Band bottom of a body-centred tetragonal array of quantum dots with space group I4̄c2

A particle in the infinite continuum has H = −∇²/(4π²) + V. The cell is spanned by perpendicular vectors of lengths 1, 1 and 1.5, with the extra translation (1/2, 1/2, 1/2). With centres in fractional coordinates, V = −8 in balls of radius 0.13 centred at (0.1, 1/4, 0.65), (0.1, 3/4, 0.15), (1/4, 0.1, 0.85), (1/4, 0.4, 0.35), (1/4, 0.6, 0.85), (1/4, 0.9, 0.35), (0.4, 1/4, 0.15) and (0.4, 3/4, 0.65); and V = 0 elsewhere. Bound its least energy E₀.

Bounds are rounded outwards (lower ones down, upper ones up), and each term in a sum's upper bound is rounded up. Percentage widths come from the printed numbers.

The balls fill f = 16×(4π/3)×0.13³/1.5 ≈ 0.09816 of the cell. So ⟨V⟩ ≈ −0.7853, its variance is σ² ≈ 5.666, and −8 ≤ E₀ ≤ −0.78. Wave vectors are listed in the reciprocal basis, so exp(2πi G·r) is periodic for integers G = (h, j, l) with h + j + l even, and |G|² = h² + j² + (4/9)l². The ground state is periodic, and every wave but the constant has kinetic energy t = |G|² ≥ 13/9. Temple's bound fails, since 13/9 − 8 doesn't exceed ⟨V⟩. Capping all those t at 13/9 lowers H to 13/9 + V minus 13/9 times the projector on the constant. So E is a lower bound if 13/9 + V − E is positive, with harmonic mean at least 13/9. At E = −6.73 that mean is 1/(0.09816/(13/9 − 1.27) + 0.90184/(13/9 + 6.73)) ≈ 1.486.

The Fourier coefficients are V(G) = V f F S, where F = 3(sin x − x cos x)/x³ at x = 2π|G| × radius, and S is the mean of exp(−2πi G·r) over the centres. Let w sum |V(G)|² over a set of equivalent G, so that by Parseval the w total σ². Among the first shells, it vanishes for (1, 0, 1), (1, 1, 0), (1, 1, 2) and (1, 0, 3). Off the constant, H ≥ t − 8, so by the Schur complement any E below −59/9 with Σ w/(t − 8 − E) ≤ ⟨V⟩ − E is a lower bound. Try E = −6.56, with F and w calculated from unrounded values:

G | count | t | x | F | S | w | w/(t − 1.44) ≤
(0, 0, 2) | 2 | 16/9 | 1.09 | 0.886 | −0.309 | 0.0925 | 0.274
(2, 0, 0) | 4 | 4 | 1.63 | 0.757 | −0.345 | 0.1689 | 0.066
(2, 1, 1) | 16 | 49/9 | 1.91 | 0.681 | 0.280 − 0.385i | 1.034 | 0.259
(2, 0, 2) | 8 | 52/9 | 1.96 | 0.664 | 0.107 − 0.622i | 0.8675 | 0.200

The remaining 3.50, or 62% of σ², has t ≥ 64/9 and adds at most 0.618. The total, 1.417, is under ⟨V⟩ − E ≥ 5.774, so E₀ ≥ −6.56, which beats −6.73.

In real space, cut out a ball of radius 0.183 around each dot, with a free (Neumann) wall, which can only lower the energy. These don't overlap, and H ≥ 0 between them. At E = −3.66 the radial solution sin(qr)/r has q ≈ 13.0896, no node, and u′/u ≈ −9.41 at r = 0.13. The outer solution, with decay rate 12.02 and no slope at the wall, has the lower value −9.44 there. Joined, they make a positive u with Hu ≥ Eu, so E₀ ≥ −3.66, which is better than −6.56.

Now keep all waves below t = Λ, and write [g] for a function's matrix in them. Schur's bound subtracts ([V²] − [V]²)/(Λ − 8 − E) from [V]. Capping the kinetic energy at Λ replaces [V] by [1/(Λ + V − E)]⁻¹ − Λ + E, since a positive g is at least [1/g]⁻¹. Either way, E is a lower bound if t plus that matrix has no eigenvalue below E.

waves | Λ | Ritz (upper) | Schur | capped | width/(⟨V⟩ − E₀) | time
1 | 13/9 | −0.78 | −7.42 | −6.73 | 443% | 3 ms
15 | 34/9 | −0.82 | −6.02 | −4.88 | 303% | 4 ms
59 | 64/9 | −1.39 | −4.62 | −3.26 | 139% | 12 ms
153 | 121/9 | −1.77 | −2.94 | −2.50 | 54% | 59 ms
379 | 229/9 | −2.11 | −2.30 | −2.27 | 12% | 0.5 s
975 | 421/9 | −2.127 | −2.203 | −2.196 | 5.1% | 7.5 s

So −2.196 ≤ E₀ ≤ −2.127. The table's percentages take ⟨V⟩ − E₀ as 1.3417. From 153 waves on, the width falls about as Λ^−1.9. The Ritz state has kinetic energy 2.0, and 52% of its weight in the balls, which fill 9.8%.

Second-order perturbation theory has Σw/t ≈ 0.052 + 0.042 + 0.190 + 0.150, plus at most 0.493. Its energy, in [−1.72, −1.21], is provably too high.

At other strengths:

V scaled by | ⟨V⟩ | capped, one wave | E₀ from 379 waves
−1 | 0.79 | 0.12 | [0.408, 0.432]
0.25 | −0.20 | −0.88 | [−0.249, −0.244]
1 | −0.79 | −6.73 | [−2.27, −2.11]
4 | −3.14 | −30.71 | [−23.1, −21.3]